Temple and Schur bounds for Fe₃Ni₃ as a Möbius ladder with 3 rungs

Sites 1, 3, 5 are Fe³⁺ (s = 5/2); sites 2, 4, 6 are Ni²⁺ (s = 1). H = Σ J Sᵢ·Sⱼ over 9 bonds (model values, cm⁻¹):
J = 30 on 1–2, 1–6, 2–3, 3–4, 4–5
J = 26 on 5–6
J = 20 on 1–4, 3–6
J = 18 on 2–5
Bound E(S), the lowest energy of total spin S, and find the ground state's spin.

Bounds are rounded outwards (lower ones down, upper ones up), and the squared elements w and the terms of Schur's sum are rounded up. Errors and differences come from the printed numbers.

With S(…) summing spins, H is H₀ = 30 S(1,3,5)·S(2,4,6) plus V = −10 S₁·S₄ − 12 S₂·S₅ − 10 S₃·S₆ − 4 S₅·S₆. If S(1,5), S(1,3,5), S(2,6) and S(2,4,6) have spins a, b, c and d, H₀ has Kambe's levels ε = −15 b(b+1) − 15 d(d+1) + 15 S(S+1). Piece by piece,
  −10 S₁·S₄ ≥ −10×(5/2)×1 = −25
  −12 S₂·S₅ ≥ −12×1×(5/2) = −30
  −10 S₃·S₆ ≥ −10×(5/2)×1 = −25
  −4 S₅·S₆ ≥ −4×(5/2)×1 = −10
So V ≥ −25 − 30 − 25 − 10 = −90.

By Weyl, a sector's nth level is at least its nth ε − 90; ρ is this bound for n = 2. Its first Kambe state has ⟨H⟩ = η ≥ E, where each bond of V adds J × projection factors × the dot product of the groups it joins. V's squared elements w to other states follow from 6j symbols, and only nonzero ones are listed. Temple gives E ≥ η − Σw/(ρ − η) if η < ρ. The Schur complement gives E ≥ L if L < ρ and Σ w/(ε − 90 − L) ≤ η − L.

S = 9/2, 105 multiplets: (a, b, c, d) = (5, 15/2, 2, 3) at ε = −765, (4, 13/2, 2, 3) at −540, (5, 13/2, 2, 3) at −540, (4, 13/2, 1, 2) at −450, …
  η = −765 − 10×(1/3)×(1/3)×(−51/2) − 12×(1/3)×(1/3)×(−51/2) − 10×(1/3)×(1/3)×(−51/2) − 4×(1/3)×(1/3)×(−51/2) = −663, and ρ = −630.
  To (4, 13/2, 2, 3) at −540: w = (−10 + 12 + 4)²×2/7 < 10.286
  To (5, 13/2, 2, 3) at −540: w = (−10 − 12 + 2×10 − 4)²×2/21 < 3.4286
  To (4, 13/2, 1, 2) at −450: w = (−12 + 4)²×5/7 < 45.715
  To (4, 13/2, 2, 2) at −450: w = (−2×10 − 12 − 4)²×5/21 < 308.58
  To (5, 13/2, 1, 2) at −450: w = (−12 − 2×10 + 4)²×5/21 < 186.67
  To (5, 13/2, 2, 2) at −450: w = (−2×10 + 12 − 2×10 + 4)²×5/63 < 45.715
  Temple: E ≥ −663 − 600.3946/33 ≥ −681.20.
  Schur: L = −667.95 works, as 10.286/37.95 + 3.4286/37.95 + 45.715/127.95 + 308.58/127.95 + 186.67/127.95 + 45.715/127.95 ≤ 0.2711 + 0.0904 + 0.3573 + 2.4118 + 1.459 + 0.3573 = 4.9469 ≤ 4.95.

S = 7/2, 120 multiplets: (a, b, c, d) = (4, 13/2, 2, 3) at ε = −675, (5, 13/2, 2, 3) at −675, (3, 11/2, 2, 3) at −480, (4, 11/2, 2, 3) at −480, …
  η = −675 − 10×(4/13)×(1/3)×(−45/2) − 12×(1/3)×(4/13)×(−45/2) − 10×(5/13)×(1/3)×(−45/2) − 4×(4/13)×(1/3)×(−45/2) = −7620/13, between −586.154 and −586.153. The lowest ε is degenerate, so Weyl's E ≥ −765 stands.

S = 11/2, 81 multiplets: (a, b, c, d) = (5, 15/2, 2, 3) at ε = −600, (5, 15/2, 1, 2) at −510, (5, 15/2, 2, 2) at −510, (4, 13/2, 2, 3) at −375, …
  η = −600 − 10×(1/3)×(1/3)×(−20) − 12×(1/3)×(1/3)×(−20) − 10×(1/3)×(1/3)×(−20) − 4×(1/3)×(1/3)×(−20) = −520, and ρ = −600.
  To (5, 15/2, 1, 2) at −510: w = (−12 + 10 + 4)²×187/216 < 3.463
  To (5, 15/2, 2, 2) at −510: w = (−2×10 + 12 + 10 + 4)²×187/648 < 10.39
  To (4, 13/2, 2, 3) at −375: w = (−10 + 12 + 4)²×425/756 < 20.24
  To (5, 13/2, 2, 3) at −375: w = (−10 − 12 + 2×10 − 4)²×425/2268 < 6.747
  To (4, 13/2, 1, 2) at −285: w = (−12 + 4)²×34/63 < 34.54
  To (4, 13/2, 2, 2) at −285: w = (−2×10 − 12 − 4)²×34/189 < 233.2
  To (5, 13/2, 1, 2) at −285: w = (−12 − 2×10 + 4)²×34/189 < 141.1
  To (5, 13/2, 2, 2) at −285: w = (−2×10 + 12 − 2×10 + 4)²×34/567 < 34.54
  Temple fails, as η ≥ ρ.
  Schur: L = −600.18 works, as 3.463/0.18 + 10.39/0.18 + 20.24/135.18 + 6.747/135.18 + 34.54/225.18 + 233.2/225.18 + 141.1/225.18 + 34.54/225.18 ≤ 19.239 + 57.723 + 0.15 + 0.05 + 0.154 + 1.036 + 0.627 + 0.154 = 79.133 ≤ 80.18.

S = 5/2, 117 multiplets: (a, b, c, d) = (3, 11/2, 2, 3) at ε = −585, (4, 11/2, 2, 3) at −585, (5, 11/2, 2, 3) at −585, (2, 9/2, 2, 3) at −420, …
  η = −585 − 10×(3/11)×(1/3)×(−39/2) − 12×(1/3)×(3/11)×(−39/2) − 10×(5/11)×(1/3)×(−39/2) − 4×(3/11)×(1/3)×(−39/2) = −5603/11, between −509.364 and −509.363. The lowest ε is degenerate, so Weyl's E ≥ −675 stands.

Diagonalization certifies −665.1922 ≤ E(9/2) ≤ −665.1921. Errors from that upper end, relative to η − E ≈ −663 + 665.1921 = 2.1921, with Schur and Ritz keeping the lowest Kambe states exactly:
  Weyl: ≥ −855 (8659%)
  Temple: ≥ −681.20 (730%)
  1 state: ≥ −667.95 (126%), ≤ −663 (100%)
  3 states: ≥ −667.67 (113%), ≤ −663.07 (96.8%)
  7 states: ≥ −665.1991 (0.32%), ≤ −665.172 (0.92%)
  10 states: ≥ −665.1990 (0.31%), ≤ −665.172 (0.92%)
  16 states: ≥ −665.1980 (0.27%), ≤ −665.174 (0.83%)
Second-order perturbation theory, −663 − 10.286/225 − 3.4286/225 − 45.715/315 − 308.58/315 − 186.67/315 − 45.715/315 ≈ −664.92, is too high by 12% of η − E.

For other spins Weyl gives E(3/2) ≥ −585 from (2, 9/2, 2, 3), E(1/2) ≥ −495 from (1, 7/2, 2, 3), E(13/2) ≥ −495 from (5, 15/2, 2, 3), and no less for the rest. That leaves S = 5/2, 7/2 and 9/2 open. With every sector diagonalized, E(9/2) ≤ −665.1921 and any other spin has E ≥ −590.674, so 9/2 is lowest, by at least 74.5181 cm⁻¹.